An electron in a tetragonal nanocrystal with 24 facets

In nm, the crystal is cut out by x + z ≤ 5, x + y + z ≤ 6 and 2x + z ≤ 7, with their images under all sign changes and the exchange of x and y. Bound the lowest eigenvalue λ of the continuum −∇² with hard walls, and the confinement energy 38.1λ/m meV for an effective mass of m = 0.04 electron masses.

Bounds are rounded outwards (lower ones down, upper ones up). Gaps, percentages and energies in meV come from the printed bounds.

facet | copies | corners | area | distance from (0, 0, 0) | copies×area/distance
x + z = 5 | 8 | (2, −1, 3), (2, 1, 3), (1, 1, 4), (0, 0, 5), (1, −1, 4) | 3√2 | 5√2/2 | 48/5
x + y + z = 6 | 8 | (7/2, 5/2, 0), (5/2, 7/2, 0), (1, 2, 3), (1, 1, 4), (2, 1, 3) | 7√3/2 | 2√3 | 14
2x + z = 7 | 8 | (7/2, −5/2, 0), (7/2, 5/2, 0), (2, 1, 3), (2, −1, 3) | 21√5/4 | 7√5/5 | 30

The volume is 40 + 56 + 98 = 194, and a ball of that volume has a lower level (Faber–Krahn), so λ ≥ 0.7652. A trial state that is constant on scaled copies of the surface gives λ ≤ π²Σ(area/distance)/(3×volume) ≈ π²×53.600/(3×194.00), at most 0.9090.

The section at height z or −z has the area S = 47 − 14z + z² for 0 ≤ z ≤ 3, 68 − 24z + 2z² for 3 ≤ z ≤ 4 and 100 − 40z + 4z² for 4 ≤ z ≤ 5. By Faber–Krahn in the plane it costs at least V = (2.4048255…)²π/S, so the lowest level of −f″ + Vf is a lower bound. With each slab's least V, integrate −f″ + Vf = 0.71f downwards from f(5) = 0:

down to z | largest S | V ≥ | −f′/f
4.75 | 0.2500 | 72.6 | 8.73
4.5 | 1.000 | 18.1 | 4.55
4.25 | 2.250 | 8.07 | 3.09
4 | 4.000 | 4.54 | 2.32
3.75 | 6.125 | 2.96 | 1.84
3.5 | 8.500 | 2.13 | 1.51
3.25 | 11.13 | 1.63 | 1.27
3 | 14.00 | 1.29 | 1.07
2.75 | 16.06 | 1.13 | 0.930
2.5 | 18.25 | 0.995 | 0.813
2.25 | 20.56 | 0.883 | 0.712
2 | 23.00 | 0.789 | 0.621
1.75 | 25.56 | 0.710 | 0.538
1.5 | 28.25 | 0.643 | 0.459
1.25 | 31.06 | 0.584 | 0.383
1 | 34.00 | 0.534 | 0.310
0.75 | 37.06 | 0.490 | 0.236
0.5 | 40.25 | 0.451 | 0.161
0.25 | 43.56 | 0.417 | 0.084
0 | 47.00 | 0.386 | 0.0025

With no node and f still growing at the middle, λ ≥ 0.71. Among states even under x → −x, y → −y and z → −z, Liu's Crouzeix–Raviart bound (10946 faces) puts the first two levels above 0.774 and 2.04. Given the second, Lehmann–Goerisch turns each Ritz upper bound into a lower one, here with polynomials on 90 tetrahedra:

degree | functions | lower | upper | gap/upper | time
2 | 120 | 0.805 | 0.825 | 2.4% | 20 ms
3 | 402 | 0.81290 | 0.81377 | 0.11% | 60 ms
4 | 952 | 0.81320 | 0.81340 | 0.025% | 0.1 s
6 | 3216 | 0.813285 | 0.813317 | 0.0039% | 0.6 s

With 0.813285 ≤ λ ≤ 0.813317, the energy is 774.653 to 774.685 meV, of which Faber–Krahn proves 94% and the slices 87%. The lowest level that is odd under x → −x lies in [1.70086, 1.70146], by the same method, so it is 845.38 to 845.99 meV higher. The lowest level that is odd under z → −z lies in [1.53963, 1.54030], by the same method, so it is 691.81 to 692.49 meV higher.